An expectation value from energy bounds for a Coulomb-plus-linear potential in three dimensions

(a) A particle in three dimensions has H = −∇² + V with V = 4r − 10/r (ħ²/2m = 1). E₀ is its lowest energy with angular momentum ℓ = 1. Enclose ⟨r⟩₀, the average in the eigenstate of energy E₀.
(b) As in (a), with V = 4r − 16/r.

Bounds are rounded outwards (lower ones down, upper ones up). Gaps and percentages come from the rounded numbers as printed.

(a) Writing ψ = rYf(r), with Y a spherical harmonic, makes f a radial function in 5 dimensions, with ∇²f = f″ + 4f′/r and weight r⁴.

If H + λO ≥ e, then E₀ + λ⟨O⟩₀ ≥ e. With an upper bound on E₀, each sign of λ bounds ⟨O⟩₀ from one side. Here O = r. Take f = (1 + 3r/2)φ with φ = e^(−15r/4), so that f′/φ = −45r/8 − 9/4. Averaging over the normalized φ², ⟨rⁿ⁺¹⟩/⟨rⁿ⟩ = 2(n + 5)/15, so ⟨1/r⟩ = 15/8, ⟨r⟩ = 2/3, ⟨r²⟩ = 8/15 and ⟨r³⟩ = 112/225. Then
  norm = ⟨9r²/4 + 3r + 1⟩ = 6/5 + 2 + 1 = 21/5
  kinetic = ⟨2025r²/64 + 405r/16 + 81/16⟩ = 135/8 + 135/8 + 81/16 = 621/16
  potential = ⟨9r³ + 12r² − 37r/2 − 30 − 10/r⟩ = 112/25 + 32/5 − 37/3 − 30 − 75/4 = −15061/300
and E₀ ≤ (621/16 − 15061/300)/(21/5) = −13669/5040 < −2.712. That decimal is used below.

For real W(r), integrating ‖f′ + Wf‖² by parts gives H = A†A + U, with A = d/dr + W and U = V + div W − W², where div W = W′ + 4W/r (it is enough to treat f that vanish near r = 0). As A†A ≥ 0, H ≥ inf U, and a number lies under U if the difference can be written with no negative term.

With λ = 10, V becomes 14r − 10/r. For W = 7/2,
  div W = 14/r and W² = 49/4
  U = 14r − 49/4 + 4/r
  r(U − 21/8) = 14r² − 119r/8 + 4 = 14(r − 17/32)² + 25/512 ≥ 0
so H + 10O ≥ 21/8 = 2.625. Hence ⟨O⟩₀ ≥ (21/8 + 2.712)/10 = 5337/10000 > 0.533.

With λ = −4, V becomes −10/r. For W = 5/2,
  div W = 10/r and W² = 25/4
  U = −25/4
so H − 4O ≥ −25/4 = −6.25. Hence ⟨O⟩₀ ≤ (−25/4 + 2.712)/(−4) = 1769/2000 < 0.885.

So 0.533 ≤ ⟨r⟩₀ ≤ 0.885, a gap of 106% of the observable's standard deviation (0.333). Numerically (uncertified) ⟨r⟩₀ ≈ 0.8058. On the same scale the lower bound misses it by 82%, and the upper by 24%.

(b) Take f = (1 + 5r/4)φ with φ = e^(−5r), so that f′/φ = −25r/4 − 15/4. Averaging over the normalized φ², ⟨rⁿ⁺¹⟩/⟨rⁿ⟩ = (n + 5)/10, so ⟨1/r⟩ = 5/2, ⟨r⟩ = 1/2, ⟨r²⟩ = 3/10 and ⟨r³⟩ = 21/100. Then
  norm = ⟨25r²/16 + 5r/2 + 1⟩ = 15/32 + 5/4 + 1 = 87/32
  kinetic = ⟨625r²/16 + 375r/8 + 225/16⟩ = 375/32 + 375/16 + 225/16 = 1575/32
  potential = ⟨25r³/4 + 10r² − 21r − 40 − 16/r⟩ = 21/16 + 3 − 21/2 − 40 − 40 = −1379/16
and E₀ ≤ (1575/32 − 1379/16)/(87/32) = −1183/87 < −13.597. That decimal is used below.

With λ = 26, V becomes 30r − 16/r. For W = 5,
  div W = 20/r and W² = 25
  U = 30r − 25 + 4/r
  r(U + 25/8) = 30r² − 175r/8 + 4 = 30(r − 35/96)² + 19/1536 ≥ 0
so H + 26O ≥ −25/8 = −3.125. Hence ⟨O⟩₀ ≥ (−25/8 + 13.597)/26 = 1309/3250 > 0.402.

With λ = −4, V becomes −16/r. For W = 4,
  div W = 16/r and W² = 16
  U = −16
so H − 4O ≥ −16. Hence ⟨O⟩₀ ≤ (−16 + 13.597)/(−4) = 2403/4000 < 0.601.

So 0.402 ≤ ⟨r⟩₀ ≤ 0.601, a gap of 80% of the observable's standard deviation (0.250). Numerically (uncertified) ⟨r⟩₀ ≈ 0.5791. On the same scale the lower bound misses it by 71%, and the upper by 8.8%.